How strongly can electrons and light ions of charge 2 bind?

Electrons of charge −1 and principal masses 1, 1 and 5 neutralize ions of charge 2 and principal masses 0.5, 0.5 and 5, in three dimensions, with Coulomb forces, in Hartree units. Both are fermions, whose numbers of flavours (spins and valleys, electrons first) are (4, 1), (4, 4), (8, 1), (12, 4) or (12, 8). We bound e, the least energy per ion over all numbers of particles.

The ratios of lower to upper bounds come from the printed numbers, and are rounded up.

Freeze one species, and let the other, with ν flavours and density ρ, move among them. By the Lieb–Thirring inequality its kinetic energy is at least K∫ρ^(5/3), with K = 0.3(6π²/(1.456ν))^(2/3)/m, where the geometric mean mass m is 1.71 for electrons and 1.078 for ions. Each step is rounded to the safe side.

Baxter's inequality bounds the whole Coulomb energy by −pΣ1/Dᵢ, Dᵢ being a moving particle's distance to the nearest frozen one, and p = 5 for electrons or 8 for ions. Add and subtract μ for each moving particle. Minimizing over ρ, the well (p/r − μ)₊ around each frozen particle costs at most w/√μ, with w = (π²/2)(0.6/K)^(3/2)p³. So e ≥ −2μ − w/√μ for electrons, and −μ − 2w/√μ for ions.

Flavours | (4, 1) | (4, 4) | (8, 1) | (12, 4) | (12, 8)
electrons move: K | 0.8234 | 0.8234 | 0.5187 | 0.3958 | 0.3958
w | 383.7 | 383.7 | 767.5 | 1152 | 1152
best μ | 21.0 | 21.0 | 33.3 | 43.6 | 43.6
e ≥ | −126 | −126 | −200 | −262 | −262
ions move: K | 3.291 | 1.306 | 3.291 | 1.306 | 0.8228
w | 196.7 | 786.8 | 196.7 | 786.8 | 1574
best μ | 33.8 | 85.2 | 33.8 | 85.2 | 135
e ≥ | −102 | −256 | −102 | −256 | −406

Thomas–Fermi theory keeps the screening. By Teller's theorem its molecules lie above their separate atoms. For an atom of charge z, any screened potential zχ(br)/r with χ(0) = 1 gives E ≥ −1.6π(0.6/K)^(3/2)z^(5/2)I/√b − z²bJ/2, with I = ∫χ^(5/2)dy/√y and J = ∫χ′²dy. The best b turns that into −cz^(7/3)/K.

χ(y) | I, a Beta function | J | c ≤
(1 − y)³, cut at 1 | B(1/2, 17/2) = 0.6169 | 9/5 | 2.329
(1 − y)⁵, cut at 1 | B(1/2, 27/2) = 0.4869 | 25/9 | 2.298
(1 + y)^(−3/2) | B(1/2, 13/4) = 1.022 | 9/16 | 2.212
(1 + y)^(−2) | B(1/2, 9/2) = 0.8590 | 4/5 | 2.216

By the Lieb–Oxford inequality, exchange and correlation gain at most 1.64∫ρ^(4/3). A share x of the kinetic energy caps that at 1.64²/(4xK) for each moving particle (all for unit charge; moving ions have z = 1/2, and 16 times the energy). So e ≥ −a/(1 − x) − s/x, which at best is −(√a + √s)², with the atoms' a = 11.15/K and s = 1.3448/K for electrons, and 14.05/K and 10.7584/K for ions. Finally, split H = (T₁ + θV) + (T₂ + (1 − θ)V) to use both kinetic energies. Bounds −A and −B go with the coupling's square, so e ≥ −θ²A − (1 − θ)²B, or −AB/(A + B) at best.

Flavours | (4, 1) | (4, 4) | (8, 1) | (12, 4) | (12, 8)
electrons move: a | 13.55 | 13.55 | 21.50 | 28.18 | 28.18
s | 1.634 | 1.634 | 2.593 | 3.398 | 3.398
e ≥ | −24.6 | −24.6 | −39.1 | −51.2 | −51.2
ions move: a | 4.270 | 10.76 | 4.270 | 10.76 | 17.08
s | 3.270 | 8.238 | 3.270 | 8.238 | 13.08
e ≥ | −15.1 | −37.9 | −15.1 | −37.9 | −60.1
electrons' θ, by Teller | 0.38 | 0.61 | 0.28 | 0.43 | 0.54
e ≥, both, by Baxter | −56.4 | −84.5 | −67.6 | −130 | −160
e ≥, both, by Teller | −9.36 | −15.0 | −10.9 | −21.8 | −27.7

From above, distant atoms with two electrons in one spherical 1s orbital and the direction-averaged reduced mass 15/32 give e ≤ −1.334. Fermi seas at ion density n give tn^(2/3) − un^(1/3), or −u²/(4t) at best.

Flavours | (4, 1) | (4, 4) | (8, 1) | (12, 4) | (12, 8)
t, kinetic | 7.590 | 5.038 | 6.347 | 3.294 | 2.673
u, exchange | 4.736 | 3.501 | 4.448 | 3.072 | 2.638
e ≤, seas | −0.738 | −0.608 | −0.779 | −0.716 | −0.650
best lower/best upper | 7.02 | 11.3 | 8.18 | 16.4 | 20.8

So the matter is stable, and its binding is known to within a factor that runs from 7.02 to 20.8.